Bounds on the strength of the ³A₂ → ³B₂ line of triplet PH

PH has a bond of 1.43 Å, with z pointing from P to H. Ĥ is the Coulomb Hamiltonian of 6 electrons in all 10 6-31G orbitals outside a frozen core of 10 electrons, where Hartree–Fock (ROHF) fills 4σ² 5σ² 2π². Its rounded integrals define a finite-basis problem, not the continuum one. Energies are in mEh, with totals counted from E(ROHF) = −341.241 Eh. The spin-averaged Fock levels are 4σ −782 (75% on P), 5σ −448 (69% on P), 2π −162 (100% on P), 6σ 198, 7σ 374, 8σ 458, 3π 469 and 9σ 1132. Percentages are uncertified weights of orbitals on atoms and, below, of vectors in excitations i → a of the ROHF determinant (only the largest are listed).

ψ₀ is the lowest of 1732 ³A₂ states and ψ₁ the lowest of 1740 ³B₂ states (in C₂v), ω above it. In the full point group, either may be one component of a degenerate level. Bound T = |⟨ψ₁|Σx|ψ₀⟩|, with the sum over electrons, in bohr, and this component's oscillator strength f = ⅔ωT² (ω in Eh), given sharp floors under the next level of each symmetry. The trial pairs φ₀, φ₁ start from the determinant with ROHF's occupations and its best combination of single excitations (rank 0/1), and are improved by configuration interaction up to the given excitation ranks. Bounds are rounded outwards. Widths are taken from the printed bounds; other table entries, intermediate steps and diagnostics use unrounded values.

As an exception, the bounds on f come from the printed ones on T and ω. The sines s₀ and s₁ and the margin e are rounded up, and the percentage after “at least” down.

ψ₁ is 95% 5σ → 2π. The second levels, rounded down and proved by untimed Cholesky factorizations, are β = 286 for ³A₂ (91% 5σ → 6σ) and 221 for ³B₂ (89% 2π → 6σ). Filling the highest eigenvalues of x in these orbitals, 2.24, 0.95, 0 and 0, with 6 electrons gives ‖Σx‖ ≤ 6.4.

A trial state with mean energy E and spread σ is within an angle tan θ ≤ σ/(β − E) of its target; call the resulting sines s₀ and s₁. Let t = |⟨φ₁|Σx|φ₀⟩|, and let Δ_j = √(‖Σx φ_j‖² − t²) be the size of whatever else the operator makes of φ_j. Splitting each ψ along and across its φ, Cauchy–Schwarz puts T within e = s₁Δ₀ + s₀Δ₁ + s₀s₁‖Σx‖ of t cos θ₀ cos θ₁.

At rank 3/4, tan θ₀ ≤ 36.91/(286 + 43.23) and tan θ₁ ≤ 7.440/(221 − 95.14), so s₀ = 0.112 and s₁ = 0.0591. There t = 0.6094, Δ₀ = 1.42 (44% 4σ → 2π and 41% 2π → 7σ) and Δ₁ = 1.52 (78% 5σ → 7σ and 8.9% 5σ → 8σ). So e = 0.0591×1.42 + 0.112×1.52 + 0.112×0.0591×6.4 ≈ 0.30, and T lies between 0.9920×0.6094 − e and 0.6094 + e, in [0.30, 0.91]. Temple's corrections σ²/(β − E) are 4.14 and 0.440, which put ω in [137.9, 142.6] about E₁ − E₀ = 138.37.
trial pair | dimensions | ms | t | Δ₀ | Δ₁ | s₀ | s₁ | T | ω | f
rank 0/1 | 1/12 | 0.4 | 0.6311 | 1.42 | 1.54 | 0.661 | 0.947 | [0, 7.0] | [−568, 361] | ≤ 12
rank 2/3 | 206/654 | 42 | 0.6098 | 1.42 | 1.52 | 0.146 | 0.291 | [0, 1.6] | [126, 146] | [0, 0.25]
rank 3/4 | 710/1342 | 310 | 0.6094 | 1.42 | 1.52 | 0.112 | 0.0591 | [0.30, 0.91] | [137.9, 142.6] | [0.008, 0.079]
rank 4/5 | 1347/1692 | 850 | 0.6099 | 1.42 | 1.52 | 0.0132 | 0.0115 | [0.572, 0.648] | [138.820, 138.894] | [0.0302, 0.0389]
rank 5/6 | 1681/1740 | 1300 | 0.6099 | 1.42 | 1.52 | 0.00463 | <10⁻⁷ | [0.602, 0.617] | [138.840, 138.848] | [0.0335, 0.0353]

At rank 4/5, 54% of e comes from the lower state's angle alone; the upper state is 126 below its β, and the lower one 330. At rank 5/6, where one trial state is all but exact, T's interval, of first order in the errors, is 2.5% of its middle wide, while ω's, of second order, is 0.0058%. This space has no diffuse or outer correlating orbitals, so the real line can lie far from the model's. The starting pair gives f = 0.0369, at least 4.5% too high.

Varying P–H, with new orbitals, rank 5/6 gives:
P–H | upper state | s₀ | s₁ | T | ω
1.20 Å | 96% 5σ → 2π | 0.00314 | <10⁻⁷ | [0.6923, 0.7021] | [135.788, 135.793]
1.43 Å | 95% 5σ → 2π | 0.00463 | <10⁻⁷ | [0.602, 0.617] | [138.840, 138.848]
1.70 Å | 92% 5σ → 2π | 0.00776 | <10⁻⁷ | [0.436, 0.460] | [134.426, 134.441]
1.90 Å | 86% 5σ → 2π | 0.0115 | <10⁻⁷ | [0.282, 0.316] | [124.412, 124.437]
2.30 Å | 60% 5σ → 2π and 18% 2π → 6σ | 0.0236 | <10⁻⁷ | [0.033, 0.104] | [96.452, 96.514]

So T falls at each step from 1.20 Å to 2.30 Å. The energy ω is higher at 1.43 Å than at any other value shown.